Li²⁺ in a spherical cavity with a metal wall: local-energy bounds

In atomic units, H = −½∇² − 3/r + 6 − 0.25/(0.25 − r²) acts in the 3D continuum region r < 0.5, with ψ = 0 at r = 0.5. The last two terms are the potentials of the charge that the nucleus and the electron induce on the grounded wall. Bound E, the lowest level with ℓ = 0, from both sides. Levels are counted within that sector.

Bounds are rounded outwards (lower ones down, upper ones up). Gaps come from the printed numbers.

Put r = ½x and write the radial function as f(x). On 0 < x < 1,
  Hf = [−(2x − 2x³)f″ − (4 − 4x²)f′ − (6 − 5x − 6x² + 6x³)f]/(x − x³).
The boundary condition is f(1) = 0. If f > 0 inside, E lies between the extremes of the local energy e = Hf/f (Barta). For e to stay finite, f needs f′(0) = −(3/2)f(0) (the cusp) and f″(1) = −(7/4)f′(1).

For f = a₀ + a₁x + a₂x² + a₃x³ that means 3a₀ + 2a₁ = 0, a₀ + a₁ + a₂ + a₃ = 0 and 7a₁ + 22a₂ + 45a₃ = 0, so f = 46 − 69x + 24x² − x³ = (1 − x)(46 − 23x + x²). Then e = (356 + 247x − 138x² + 6x³)/(46 + 23x − 22x² + x³), which is least at x = 0 and greatest at x = 1, so 178/23 ≤ E ≤ 9.8125.

Degree 4 allows:
  f = (1 − x)(110 − 55x − 3x² + 4x³) = 110 − 165x + 52x² + 7x³ − 4x⁴,
  f′ = −165 + 104x + 21x² − 16x³,
  f″ = 104 + 42x − 48x²,
  (x − x³)·Hf = 916x − 1305x² − 648x³ + 1529x⁴ − 450x⁵ − 66x⁶ + 24x⁷,
  e = (916 + 527x − 510x² − 18x³ + 24x⁴)/(110 + 55x − 58x² + x³ + 4x⁴).
Expand both polynomials in x^j(1 − x)^(4 − j):
j | numerator | denominator | ratio
0 | 916 | 110 | 8.327
1 | 4191 | 495 | 8.467
2 | 6567 | 767 | 8.562
3 | 4207 | 490 | 8.586
4 | 939 | 112 | 8.384
The denominators are positive, so f has no other zero and e is a weighted mean of the ratios. Rows 0 and 3 prove 8.327 ≤ E ≤ 8.586. Subdivision sharpens that to 8.327 ≤ E ≤ 8.530, with e least at x = 0.

Degree 5 does better:
  f = (1 − x)(614 − 307x − 25x² + 36x³ − 6x⁴) = 614 − 921x + 282x² + 61x³ − 42x⁴ + 6x⁵,
  f′ = −921 + 564x + 183x² − 168x³ + 30x⁴,
  f″ = 564 + 366x − 504x² + 120x³,
  (x − x³)·Hf = 5212x − 7761x² − 3102x³ + 8879x⁴ − 3252x⁵ − 228x⁶ + 288x⁷ − 36x⁸,
  e = (5212 + 2663x − 2988x² + 240x³ + 216x⁴ − 36x⁵)/(614 + 307x − 332x² + 11x³ + 30x⁴ − 6x⁵).
Expand both polynomials in x^j(1 − x)^(5 − j):
j | numerator | denominator | ratio
0 | 5212 | 614 | 8.4886
1 | 28723 | 3377 | 8.5055
2 | 59784 | 7036 | 8.4969
3 | 59374 | 6997 | 8.4856
4 | 28444 | 3354 | 8.4806
5 | 5307 | 624 | 8.5048
Rows 4 and 1 prove 8.4806 ≤ E ≤ 8.5055. Subdivision sharpens that to 8.4885 ≤ E ≤ 8.5049, with e least at x = 0.

The next level in the sector is Δ ≈ 55.4 higher. Polynomials fitted to flatten e about a numerical solution's energy, checked exactly, give:
degree | lower | upper | gap/Δ | seconds
5 | 8.487 | 8.498 | 2.0e-4 | 0.008
7 | 8.49313 | 8.49360 | 8.5e-6 | 0.01
9 | 8.493364 | 8.493379 | 2.7e-7 | 0.01

At E ≈ 8.493 the eigenfunction's series begins 1 − 1.5x + 0.459x² + 0.104x³ − 0.0806x⁴ + 0.0270x⁵, and f/614 begins 1 − 1.5x + 0.459x² + 0.0993x³ − 0.0684x⁴ + 0.00977x⁵. The printed f of degree 5 has ⟨r⟩ ≈ 0.2265, against 0.2265 for the eigenfunction (both uncertified). Its bounds are 3.0e-4 Δ apart, while its mean energy is only 2.3e-9 Δ above E (from unrounded values).

Local-energy bounds on the lowest level at four values of ℓ:
ℓ | lower | upper
0 | 8.493 | 8.494
1 | 33.297 | 33.298
2 | 60.515 | 60.516
3 | 92.250 | 92.251
So E lies below every level of ℓ = 1, 2 and 3.